A two-dimensional exciton moving across a magnetic field

An electron and a hole with mass ratio m_h/m_e = 3 have pseudomomentum K = 4 across a field B = 4, which puts their guiding centres K/B = 1 apart. In units with reduced mass and Coulomb coupling 1, their relative motion has H = ½(p + A)² + 1.5(x − 1)² + 1.5y² − 1/r, with A = (−y, x). Enclose E, the lowest level, in the 2D continuum.

Bounds, including intermediate ones, are rounded outwards (lower ones down, upper ones up). Gaps and percentages come from the printed numbers.

Expanded, H = H₀ − 1/r with H₀ = ½p² + 2r² − 3x + L_z + 1.5. Its normal modes have Ω⁴ − 10Ω² + 9 = 0, or Ω = 1 and 3. So its spectrum starts at E₀ = 2.

By the diamagnetic inequality, 0.435(p + A)² − 1/r ≥ −2/0.87. The rest of H is at least 0.637, so E ≥ −1.662. Giving 0.26p² to the attraction puts its level n = 1/2 at −2/0.52. Then H₀ − 0.26p² has Ω⁴ − 5.84Ω² + 0.8464 = 0, or Ω = 0.3856 and 2.386; and a classical minimum of −39/46, so it's at least 0.537. Together, E ≥ −3.310. From above, the trial function e^(−λr) with n, m = 1/2, 0 has ⟨H⟩ = 0.5λ² − 2λ + 1.5 + 3/λ², and λ = 2.4 gives E ≤ 0.101.

To prove E ≥ ε, show that H − ε has no negative eigenvalue. For a share t of the kinetic energy, write H − ε = [t(p² + λ²)/2 − 1/r] + W. The bracket is diagonal in the Sturmians, which are Coulomb functions with the common exponent λ and ⟨1/r⟩ = 1. Its entries are tλn − 1, with n = radial nodes + |m| + ½, so only the first few are negative. If W ≥ 0, then W ≥ WP(PWP)⁻¹PW for any projector P (Aronszajn), and with P on a few Sturmians that leaves a finite matrix. For one function φ, with w = ⟨s, Wφ⟩ on each Sturmian s, the determinant changes sign, so that one negative eigenvalue is lifted, if ⟨φ, Wφ⟩ + Σw²/(tλn − 1) < 0. Sturmians left out of a table have w = 0.

Take t = 0.38, λ = 3 and ε = −0.56. Then H₀ − 0.19p² has Ω⁴ − 6.96Ω² + 2.1904 = 0, or Ω = 0.57480 and 2.5748; and a classical minimum of −57/148, so it's at least 1.1896. That is at least ε + tλ²/2 = 1.15, so W ≥ 0. For the single Sturmian φ with n, m = 1/2, 0, which L_z annihilates,
  Wφ = [0.93/r − 2.44 + 2r² − 3x]φ.
The table has each operator's element between s and φ at λ = 1. By scaling, w is their sum with the weights −2.44/3 ≈ −0.81333, 2/3³ ≈ 0.074074 and −3/3² ≈ −0.33333, plus 0.93 for s = φ.
s (n, m) | overlap | r² | x | w | tλn − 1 | w²/(tλn − 1)
1/2, 0 | 1/2 | 3/4 | 0 | 0.5789 | −0.43 | −0.7794
3/2, 0 | −1/2 | −9/4 | 0 | 0.2400 | 0.71 | 0.08113
3/2, 1 | 0 | 0 | 3√2/8 | −0.1768 | 0.71 | 0.04403
3/2, −1 | 0 | 0 | 3√2/8 | −0.1768 | 0.71 | 0.04403
5/2, 0 | 0 | 9/4 | 0 | 0.1667 | 1.85 | 0.01502
5/2, 1 | 0 | 0 | −√6/8 | 0.1021 | 1.85 | 0.0056
5/2, −1 | 0 | 0 | −√6/8 | 0.1021 | 1.85 | 0.0056
7/2, 0 | 0 | −3/4 | 0 | −0.05556 | 2.99 | 0.0010
The last column and ⟨φ, Wφ⟩ = 0.5789 add up to −0.0041 < 0. That lifts the bracket's only negative entry, so E ≥ −0.56.

A mixture φ = Σ c·s does better, at t = 0.43, λ = 2.5 and ε = −0.38. Then H₀ − 0.215p² has Ω⁴ − 6.56Ω² + 1.6384 = 0, or Ω = 0.5100 and 2.510; and a classical minimum of −129/256, so it's at least 1.0060. That covers ε + tλ²/2 = 0.96375. With ⟨X⟩ for ⟨s, Xφ⟩ at λ = 2.5,
  w = ⟨s, Wφ⟩ = 1.425·n·c − 1.245⟨1⟩ + 2⟨r²⟩ − 3⟨x⟩ + ⟨L_z⟩.
s (n, m) | c | ⟨1⟩ | ⟨r²⟩ | ⟨x⟩ | ⟨L_z⟩ | w | tλn − 1 | w²/(tλn − 1)
1/2, 0 | 15 | 3.0000 | 0.72000 | 0.16971 | 0 | 7.8834 | −0.4625 | −134.37
3/2, 0 | 0 | −3.0000 | −2.1600 | −0.50912 | 0 | 0.94236 | 0.6125 | 1.4499
3/2, 1 | 1 | 0.600000 | 0.480000 | 1.27279 | 0.600000 | −0.86787 | 0.6125 | 1.2297
3/2, −1 | 1 | 0.60000 | 0.48000 | 1.2728 | −0.60000 | −2.0679 | 0.6125 | 6.9816
5/2, 0 | 0 | 0 | 2.1600 | 0.50912 | 0 | 2.7926 | 1.6875 | 4.6214
5/2, 1 | 0 | −0.346410 | −0.831384 | −0.734847 | −0.346410 | 0.62664 | 1.6875 | 0.233
5/2, −1 | 0 | −0.34641 | −0.83138 | −0.73485 | 0.34641 | 1.3195 | 1.6875 | 1.03
5/2, 2 | 0 | 0 | 0 | 0.34641 | 0 | −1.0392 | 1.6875 | 0.640
5/2, −2 | 0 | 0 | 0 | 0.34641 | 0 | −1.0392 | 1.6875 | 0.640
7/2, 0 | 0 | 0 | −0.720000 | −0.169706 | 0 | −0.93088 | 2.7625 | 0.314
7/2, 1 | 0 | 0 | 0.58788 | 0 | 0 | 1.1758 | 2.7625 | 0.500
7/2, −1 | 0 | 0 | 0.58788 | 0 | 0 | 1.1758 | 2.7625 | 0.500
7/2, 2 | 0 | 0 | 0 | −0.15492 | 0 | 0.46476 | 2.7625 | 0.0782
7/2, −2 | 0 | 0 | 0 | −0.15492 | 0 | 0.46476 | 2.7625 | 0.0782
9/2, 1 | 0 | 0 | −0.15179 | 0 | 0 | −0.30358 | 3.8375 | 0.0240
9/2, −1 | 0 | 0 | −0.15179 | 0 | 0 | −0.30358 | 3.8375 | 0.0240
Here Σ cw = 115.3 and the last column sums to −116.0. Their total is negative, so E ≥ −0.38.

Now P takes all Sturmians with n ≤ N. The upper bound is Rayleigh–Ritz's in the same shells, with its own λ, and both are checked in interval arithmetic.
N | functions | λ | t | lower | upper | gap/binding | seconds, given λ
1/2 | 1 | 2.9 | 0.39 | −0.56 | 0.11 | 0.30 | 0.01
3/2 | 4 | 3.5 | 0.29 | −0.35 | −0.174 | 0.078 | 0.01
5/2 | 9 | 3.5 | 0.28 | −0.265 | −0.228 | 0.016 | 0.01
9/2 | 25 | 3.5 | 0.28 | −0.2471 | −0.2444 | 0.0012 | 0.02
13/2 | 49 | 3.5 | 0.28 | −0.24582 | −0.245585 | 1.0e-4 | 0.02
19/2 | 100 | 5 | 0.1584 | −0.2456644 | −0.24566177 | 1.2e-6 | 0.08
27/2 | 196 | 6 | 0.11 | −0.245662697 | −0.245662672 | 1.1e-8 | 0.07
The binding energy obeys 2.245662672 ≤ E₀ − E ≤ 2.245662697, and relative gaps use its lower end. The earlier lower bounds fall short of the best upper one by 63% (diamagnetic inequality), 136% (shared kinetic energy), 14% (one-function projection) and 6.0% (mixture).

Perturbation theory from −2 adds 2.25 at first order, and −159/256 (|m| = 0) and −189/256 (|m| = 1) at second order. Its total, −1.109, is below the best lower bound by 38% of the binding energy.

Keeping only the lowest angular momenta, at N = 13/2 and the same λ, with t searched afresh:
max abs(m) | its weight in ψ at N = 27/2 (uncertified) | lower | upper
0 | 0.9058 | −0.46 | 0.05
1 | 0.0851 | −0.262 | −0.215
2 | 0.0080 | −0.2471 | −0.2415
3 | 9.3e-4 | −0.24589 | −0.24503
4 | 1.1e-4 | −0.24583 | −0.24551

The best Ritz function's moments (uncertified), with the first trial's in brackets, are ⟨1/r⟩ ≈ 4.06 (4.80), ⟨x²⟩ ≈ 0.216 (0.130), ⟨y²⟩ ≈ 0.125 (0.130), ⟨x⟩ ≈ 0.226 (0) and ⟨L_z⟩ ≈ −0.0607 (0).

Varying m_h/m_e, which leaves E₀ the same:
m_h/m_e | binding at least | at most
1.25 | 1.9904 | 1.9905
2 | 2.0882 | 2.0883
3 | 2.2456 | 2.2457
5 | 2.5039 | 2.5040

The lowest level of H + gx is concave in g, and its slope is the mean ⟨x⟩. So the chords between lower bounds at ±g and E ≤ −0.245662672 enclose that mean.
g | lower at g | lower at −g | mean ≥ | ≤
0.9 | −0.088454720 | −0.527059900 | 0.17 | 0.32
0.09 | −0.225848397 | −0.266612785 | 0.220 | 0.233
0.009 | −0.243631517 | −0.247705225 | 0.2256 | 0.2270
The exciton's velocity is dE/dK = 0.75·(1 − ⟨x⟩), so 0.5797 ≤ dE/dK ≤ 0.5808, against 0.75 without the field.